Landau levels with both Rashba and Dresselhaus coupling

An electron in the continuum plane has H = ½π² + 0.2(σ_xπ_y − σ_yπ_x) + 0.3(σ_xπ_x − σ_yπ_y) − 0.2σ_z, with π = p + (−y, x) for a field B = 2, Pauli matrices σ and ħ = m = e = 1. With n the Landau index, the parity (−1)ⁿσ_z is conserved. Enclose E, the second Landau level of parity +1.

Bounds, including intermediate ones, are rounded outwards (lower ones down, upper ones up). Relative gaps and percentages come from the printed numbers.

The state (n, σ_z) has energy 2(n + ½) − 0.2σ_z. The Rashba term joins (n, ↑) to (n + 1, ↓), with the squared element 2·2·0.2²(n + 1) = 0.16(n + 1). The Dresselhaus term joins (n, ↓) to (n + 1, ↑), with 0.36(n + 1). The sector is a chain with energies aᵢ and bonds bᵢ from i to i + 1:
i | n, spin | aᵢ | bᵢ²
0 | 0, ↑ | 0.8 | 0.16
1 | 1, ↓ | 3.2 | 0.72
2 | 2, ↑ | 4.8 | 0.48
3 | 3, ↓ | 7.2 | 1.44
4 | 4, ↑ | 8.8 | 0.8
5 | 5, ↓ | 11.2 | 2.16
6 | 6, ↑ | 12.8 | 1.12
7 | 7, ↓ | 15.2 | 2.88

Cutting the chain gives upper bounds. For lower bounds, Cauchy–Schwarz trades each bond b of the tail for shifts −w and −b²/w of its two sites. If the tail then stays above ε, there are at most as many levels below ε as negative pivots dᵢ = aᵢ − ε − bᵢ²/dᵢ₊₁.

Keep 3 sites, with w alternating between 0.12 and 0.25 from b₂ on. Site 3 becomes 7.2 − 0.25 − 0.48/0.12 ≥ 2.950, and site 4 becomes 8.8 − 0.12 − 1.44/0.25 ≥ 2.920. Every two sites these rise by 1.3 and 1.1. At ε = 2.877:
  d₂ = 1.923 − 0.12 ≈ 1.803
  d₁ = 0.323 − 0.72/1.803 ≈ −0.07633
  d₀ = −2.077 + 0.16/0.07633 ≈ 0.019
With one negative pivot, E ≥ 2.877. The plain cut at ε = 2.898 has
  d₂ = 1.902
  d₁ = 0.302 − 0.72/1.902 ≈ −0.076549
  d₀ = −2.098 + 0.16/0.076549 ≈ −0.0078
With two negative pivots, E ≤ 2.898.

Keep 6 sites, with w alternating between 0.22 and 0.093 from b₅ on. Site 6 becomes 12.8 − 0.093 − 2.16/0.22 ≥ 2.88881818, and site 7 becomes 15.2 − 0.22 − 1.12/0.093 ≥ 2.93698924. Every two sites these rise by 0.73 and 0.56. At ε = 2.87794335:
  d₅ = 8.32205665 − 0.22 ≈ 8.1020567
  d₄ = 5.92205665 − 0.8/8.1020567 ≈ 5.82331629
  d₃ = 4.32205665 − 1.44/5.82331629 ≈ 4.074774873
  d₂ = 1.92205665 − 0.48/4.074774873 ≈ 1.8042587311
  d₁ = 0.32205665 − 0.72/1.8042587311 ≈ −0.0769991991
  d₀ = −2.07794335 + 0.16/0.0769991991 ≈ 0.00000034
With one negative pivot, E ≥ 2.87794335. The plain cut at ε = 2.87794393 has
  d₅ = 8.32205607
  d₄ = 5.92205607 − 0.8/8.32206 ≈ 5.825926
  d₃ = 4.32205607 − 1.44/5.825926 ≈ 4.07488506
  d₂ = 1.92205607 − 0.48/4.07488506 ≈ 1.804261336
  d₁ = 0.32205607 − 0.72/1.804261336 ≈ −0.076999203
  d₀ = −2.07794393 + 0.16/0.076999203 ≈ −0.00000034
With two negative pivots, E ≤ 2.87794393.

In exact arithmetic, with gaps relative to the cyclotron energy 2:
sites | first w | lower | upper | relative gap | seconds
2 | 0.4 | 2.86 | 3.27 | 0.21 | 0.03
3 | 0.12 | 2.877 | 2.898 | 0.011 | 0.03
4 | 0.25 | 2.8779 | 2.8792 | 6.5e-4 | 0.03
5 | 0.099 | 2.877943 | 2.877965 | 1.1e-5 | 0.03
6 | 0.22 | 2.87794335 | 2.87794393 | 2.9e-7 | 0.03
8 | 0.21 | 2.87794336063 | 2.87794336074 | 5.5e-11 | 0.03

The eigenstate's weights on sites 0 to 5 are about 0.0293, 0.7905, 0.1748, 0.0051, 2.1e-4 and 2.6e-6 (uncertified). They give ⟨σ_z⟩ ≈ −0.591. Second-order perturbation theory from site 1 gives 3.2 + 0.16/2.4 − 0.72/1.6 ≈ 2.8167, which is below the best lower bound by 3.1% of 2.

The first three levels of each parity:
parity | level | lower | upper
+1 | 1 | 0.73011 | 0.73012
+1 | 2 | 2.87794 | 2.87795
+1 | 3 | 4.95926 | 4.95927
−1 | 1 | 0.99174 | 0.99175
−1 | 2 | 2.86116 | 2.86117
−1 | 3 | 4.78776 | 4.78777
The ground level has parity +1, and the first gap lies between 0.26162 and 0.26164, against 0.4 without spin–orbit coupling.